Second-order bounds on the occupation of 5π in ClCP

ClCP is linear, in the order Cl–C–P along z. It has Cl–C = 1.65 Å and C–P = 1.55 Å. Ĥ is the Coulomb Hamiltonian of 16 electrons (22 more are frozen) in 11 orbitals: 8σ² 9σ² 10σ² 3π⁴ 11σ² 4π⁴ of Hartree–Fock (RHF) in cc-pVDZ, and the lowest 3 of the 4 virtual combinations closest to the STO-3G space. Its rounded integrals define a finite-basis problem, not the continuum one. Energies are in Eh, with totals counted from E(RHF) = −838.042 Eh. The Fock levels are 8σ −1.196 (75% on Cl), 9σ −0.951 (46% on C), 10σ −0.698 (58% on Cl), 3π −0.546 (78% on Cl), 11σ −0.504 (78% on P), 4π −0.368 (47% on P), 5π 0.194 (50% on P) and 12σ 0.302 (46% on C). Percentages are uncertified weights of orbitals on atoms and, below, of vectors in excitations i → a of the RHF determinant (only the largest are listed).

ψ is the lowest of 2377 ¹A₁ states (in C₂v), and A is the occupation of 5π, the number of electrons in that shell. Operators are projected on these states. Enclose ⟨A⟩ in ψ with a width quadratic in the error of the trial states φ: Ritz vectors in the Hartree–Fock determinant's Krylov spaces. A sharp floor under the second level may be used. Bounds are rounded outwards. Widths are taken from the printed bounds; other table entries, intermediate steps and diagnostics use unrounded values.

As exceptions, shares of the width and ratios quoted in the text come from the printed numbers. The bound s on the sine of φ's angle to ψ is rounded up.

The one-electron matrix of A has the rounded eigenvalues 0 (×9), 1 (×2). Filling the unrounded ones from either end with 8 pairs gives A₋ = 0 ≤ A ≤ A₊ = 4. The second ¹A₁ level (94% 4π → 5π), rounded down, is β = 0.178. A verified Cholesky factorization of Ĥ − β plus a rank-one term proves that only ψ lies below it (this step needs the whole matrix, and is not timed below). Let E and a be the means in φ, r = (Ĥ − E)φ, σ = ‖r‖ and f = (A − a)φ. By Temple and Eckart, the sine of φ's angle to ψ is at most s = σ/√(σ² + (β − E)²).

For x ⊥ φ, subtracting [Ĥ, |x⟩⟨φ| − |φ⟩⟨x|] from A leaves ⟨A⟩ unchanged since ψ is an eigenstate (the hypervirial theorem). In φ, the mean becomes a′ = a − 2⟨r, x⟩ and the spread ρ = ‖f − Kx‖, where K is Ĥ − E projected off φ. Splitting ψ along and across φ then puts ⟨A⟩ between a′ ∓ 2sρ + s²(A∓ − a′ ∓ 2σ‖x‖), and solving Kx ≈ f removes the term linear in s.

Krylov 8 has E = −0.0987 and σ = 0.01207, so s = 0.01207/√(0.01207² + 0.2767²) ≈ 0.0436. It has a = 0.15231, ‖f‖ = 0.5336 and ⟨r, f⟩ = 0.000234. On f, K has mean 0.97961 and root mean square 1.0309, so the best multiple is x = (0.97961/1.0309²) f = 0.922 f, with ρ = 0.5336×√(1 − (0.97961/1.0309)²) ≈ 0.166. With x minimizing ρ among m vectors f, Kf, …:
m | ms | ρ | ‖x‖ | a′ | 2sρ | lower | upper
0 | – | 0.534 | 0 | 0.15231 | 0.0465 | 0.10 | 0.21
1 | 24 | 0.166 | 0.492 | 0.15188 | 0.0145 | 0.137 | 0.174
2 | 70 | 0.116 | 0.546 | 0.15210 | 0.0101 | 0.141 | 0.170
4 | 120 | 0.0539 | 0.609 | 0.15206 | 0.00470 | 0.147 | 0.165
8 | 190 | 0.00753 | 0.651 | 0.15274 | 0.000656 | 0.1517 | 0.1608
16 | 280 | 0.000173 | 0.653 | 0.15279 | 1.50×10⁻⁵ | 0.1524 | 0.1602

At m = 16 the bounds are 0.15279 − 1.50×10⁻⁵ − 0.00190×(0.153 + 0.016) and 0.15279 + 1.50×10⁻⁵ + 0.00190×(3.847 + 0.016). The two terms in ρ are then 0.38% of the width, against 85% at m = 0. The last x is 64% 4π² → 5π², 11% 3π 4π → 5π² and 6.2% 4π⁴ → 5π⁴, and its largest contributions to a′ − a are 0.00086 (4π² → 5π²), −0.00057 (4π⁴ → 5π⁴) and 0.00018 (3π 4π → 5π²).

Diagonalization gives 0.15295, from which these errors are counted. Each row uses the first m within 15% of its best width, and the last column divides its width by 0.153, the distance from RHF's 0 to the uncertified true 0.153 (A₋ or A₊ marks a bound no better than that):
φ | dimension | σ | s | error of a | of the last a′ | width at m = 0 | m used | lower | upper | relative width
RHF | 1 | 0.347 | 0.890 | −0.15 | −0.15 | 3.2 | 0 | A₋ | 3.2 | 21
Krylov 2 | 2 | 0.152 | 0.503 | −0.075 | −0.030 | 1.5 | 2 | A₋ | 1.2 | 7.8
Krylov 4 | 4 | 0.0461 | 0.165 | −0.013 | −0.0034 | 0.42 | 8 | 0.14 | 0.26 | 0.78
Krylov 6 | 6 | 0.0221 | 0.0798 | −0.0032 | −0.00084 | 0.20 | 8 | 0.149 | 0.179 | 0.20
Krylov 8 | 8 | 0.0121 | 0.0436 | −0.00064 | −0.00016 | 0.11 | 16 | 0.1524 | 0.1602 | 0.051
Krylov 12 | 12 | 0.00154 | 0.00555 | −2.7×10⁻⁵ | −1.5×10⁻⁶ | 0.013 | 16 | 0.15294 | 0.15307 | 0.00085

For RHF the commutator gains less than 15%. From Krylov 2 to Krylov 12, s falls 91-fold, the plain width 120-fold and the corrected one 9200-fold. The largest changes of occupation from RHF are 10σ −0.015, 3π −0.024, 4π −0.121, 5π +0.153 and 12σ +0.030 (uncertified).

Changing Cl–C from 1.65 Å, with new orbitals, Krylov 12 gives:
Cl–C | RHF | range | s | m | ρ | a′ | lower | upper
1.40 Å | 0 | [0, 4] | 0.0071 | 16 | 0.00018 | 0.14006 | 0.14005 | 0.14026
1.90 Å | 0 | [0, 4] | 0.0060 | 16 | 8.3×10⁻⁵ | 0.16122 | 0.16120 | 0.16136
2.20 Å | 0 | [0, 4] | 0.0079 | 16 | 0.00030 | 0.16789 | 0.16787 | 0.16813
2.60 Å | 0 | [0, 4] | 0.028 | 16 | 0.0010 | 0.1745 | 0.1742 | 0.1774

So ⟨A⟩ rises at each step from 1.40 Å to 2.60 Å.